Temple's inequality for a particle on the 3-sphere

(a) A particle on the unit 3-sphere has H = −∇² + V with V = (1/4) cos θ + 2 cos²θ (ħ²/2m = 1), where θ is the angle from a pole. E₀ is its lowest energy. Enclose E₀ from the mean and variance of H in simple states, with a proved bound on the next level.
(b) As in (a), with V = (1/2) cos θ + 2 cos²θ.
(c) As in (a), with V = cos θ + 2 cos²θ.

Bounds are rounded outwards (lower ones down, upper ones up), ρ is rounded down, and energy variances are rounded up. Gaps and percentages come from the rounded numbers as printed.

(a) The ground state has no node, so work among functions of θ alone. Here ∇²ψ = ψ″ + 2ψ′ cot θ, with weight sin²θ. With c = cos θ ∈ [−1, 1], V = 2c² + c/4.

Let E₁ be the next level in this sector. Without V, level n is n(n + 2). Since
  V + 1/96 = 2c² + c/4 + 1/96 = 2(c + 1/16)² + 1/384 ≥ 0
min–max gives E₁ ≥ 3 − 1/96 = 287/96.

If E₁ ≥ ρ, then (H − E₀)(H − ρ) ≥ 0, so a state of mean energy η < ρ and variance σ² gives Temple's bounds η − σ²/(ρ − η) ≤ E₀ ≤ η. Take ρ = 35/12.

For ψ = 1, Hψ = 2c² + c/4. Averaging over the normalized measure, ⟨cⁿ⁺²⟩/⟨cⁿ⟩ = (n + 1)/(n + 4) and odd moments vanish, so ⟨c²⟩ = 1/4 and ⟨c⁴⟩ = 1/8. Then
  (ψ, Hψ) = ⟨2c² + c/4⟩ = 1/2
  ‖Hψ‖² = ⟨4c⁴ + c³ + c²/16⟩ = 1/2 + 1/64 = 33/64
so η = 1/2 and σ² = 33/64 − (1/2)² = 17/64. Thus E₀ ≥ 1/2 − (17/64)/(35/12 − 1/2) = 181/464 > 0.390.

So 0.390 ≤ E₀ ≤ 0.500, a gap of 23% of the zero-point energy (0.475). Numerically (uncertified) E₀ ≈ 0.4667. On the same scale the lower bound misses it by 16%, and the upper by 7.0%. Weinstein's η − σ, which is first order in σ, gives only E₀ ≥ −0.016 for this state.

(b) With c = cos θ ∈ [−1, 1], V = 2c² + c/2.

Without V, level n is n(n + 2). Since
  V + 1/32 = 2c² + c/2 + 1/32 = 2(c + 1/8)² ≥ 0
min–max gives E₁ ≥ 3 − 1/32 = 95/32.

Take ρ = 29/10.

For ψ = 1, Hψ = 2c² + c/2. Averaging over the normalized measure, ⟨cⁿ⁺²⟩/⟨cⁿ⟩ = (n + 1)/(n + 4) and odd moments vanish, so ⟨c²⟩ = 1/4 and ⟨c⁴⟩ = 1/8. Then
  (ψ, Hψ) = ⟨2c² + c/2⟩ = 1/2
  ‖Hψ‖² = ⟨4c⁴ + 2c³ + c²/4⟩ = 1/2 + 1/16 = 9/16
so η = 1/2 and σ² = 9/16 − (1/2)² = 5/16. Thus E₀ ≥ 1/2 − (5/16)/(29/10 − 1/2) = 71/192 > 0.36979.

For ψ = 1 − c/8 − c²/5, Hψ = −2c⁴/5 − 7c³/20 + 27c²/80 + c/8 + 2/5. With ⟨c⁶⟩ = 5/64 and ⟨c⁸⟩ = 7/128 as well,
  ‖ψ‖² = ⟨c⁴/25 + c³/20 − 123c²/320 − c/4 + 1⟩ = 1/200 − 123/1280 + 1 = 5817/6400
  (ψ, Hψ) = ⟨2c⁶/25 + 3c⁵/25 − 339c⁴/800 − 267c³/640 + 387c²/1600 + 3c/40 + 2/5⟩ = 1/160 − 339/6400 + 387/6400 + 2/5 = 331/800
  ‖Hψ‖² = ⟨4c⁸/25 + 7c⁷/25 − 59c⁶/400 − 269c⁵/800 − 1879c⁴/6400 − 313c³/1600 + 457c²/1600 + c/10 + 4/25⟩ = 7/800 − 59/5120 − 1879/51200 + 457/6400 + 4/25 = 9827/51200
so η = (331/800)/(5817/6400) = 2648/5817 and σ² = (9827/51200)/(5817/6400) − (2648/5817)² < 0.00395. Thus E₀ ≥ 2648/5817 − 0.00395/(29/10 − 2648/5817) > 0.45360.

So 0.45360 ≤ E₀ ≤ 0.45522, a gap of 0.33% of the zero-point energy (0.486). Numerically (uncertified) E₀ ≈ 0.454908. On the same scale the lower bounds 0.36979 and 0.45360 miss it by 18% and 0.27%, and the upper bounds 0.50000 and 0.45522 by 9.3% and 0.064%. Weinstein's η − σ, which is first order in σ, gives only E₀ ≥ 0.39236 for the last state.

(c) With c = cos θ ∈ [−1, 1], V = 2c² + c.

Without V, level n is n(n + 2). Since
  V + 1/8 = 2c² + c + 1/8 = 2(c + 1/4)² ≥ 0
min–max gives E₁ ≥ 3 − 1/8 = 23/8.

Take ρ = 23/8.

For ψ = 1 − c/2, Hψ = −c³ + 3c²/2 − c/2. Averaging over the normalized measure, ⟨cⁿ⁺²⟩/⟨cⁿ⟩ = (n + 1)/(n + 4) and odd moments vanish, so ⟨c²⟩ = 1/4, ⟨c⁴⟩ = 1/8 and ⟨c⁶⟩ = 5/64. Then
  ‖ψ‖² = ⟨c²/4 − c + 1⟩ = 1/16 + 1 = 17/16
  (ψ, Hψ) = ⟨c⁴/2 − 7c³/4 + 7c²/4 − c/2⟩ = 1/16 + 7/16 = 1/2
  ‖Hψ‖² = ⟨c⁶ − 3c⁵ + 13c⁴/4 − 3c³/2 + c²/4⟩ = 5/64 + 13/32 + 1/16 = 35/64
so η = (1/2)/(17/16) = 8/17 and σ² = (35/64)/(17/16) − (8/17)² = 339/1156. Thus E₀ ≥ 8/17 − (339/1156)/(23/8 − 8/17) = 38/109 > 0.3486.

For ψ = 1 − c/4 − c²/6, Hψ = −c⁴/3 − 2c³/3 + 5c²/12 + c/4 + 1/3. With ⟨c⁸⟩ = 7/128 as well,
  ‖ψ‖² = ⟨c⁴/36 + c³/12 − 13c²/48 − c/2 + 1⟩ = 1/288 − 13/192 + 1 = 539/576
  (ψ, Hψ) = ⟨c⁶/18 + 7c⁵/36 − 17c⁴/72 − 13c³/16 + 43c²/144 + c/6 + 1/3⟩ = 5/1152 − 17/576 + 43/576 + 1/3 = 49/128
  ‖Hψ‖² = ⟨c⁸/9 + 4c⁷/9 + c⁶/6 − 13c⁵/18 − 55c⁴/144 − 17c³/72 + 49c²/144 + c/6 + 1/9⟩ = 7/1152 + 5/384 − 55/1152 + 49/576 + 1/9 = 193/1152
so η = (49/128)/(539/576) = 9/22 and σ² = (193/1152)/(539/576) − (9/22)² = 277/23716. Thus E₀ ≥ 9/22 − (277/23716)/(23/8 − 9/22) = 8599/21266 > 0.4043.

So 0.4043 ≤ E₀ ≤ 0.4091, a gap of 0.90% of the zero-point energy (0.533). Numerically (uncertified) E₀ ≈ 0.40810. On the same scale the lower bounds 0.3486 and 0.4043 miss it by 11% and 0.71%, and the upper bounds 0.4706 and 0.4091 by 12% and 0.19%. Weinstein's η − σ, which is first order in σ, gives only E₀ ≥ 0.3010 for the last state.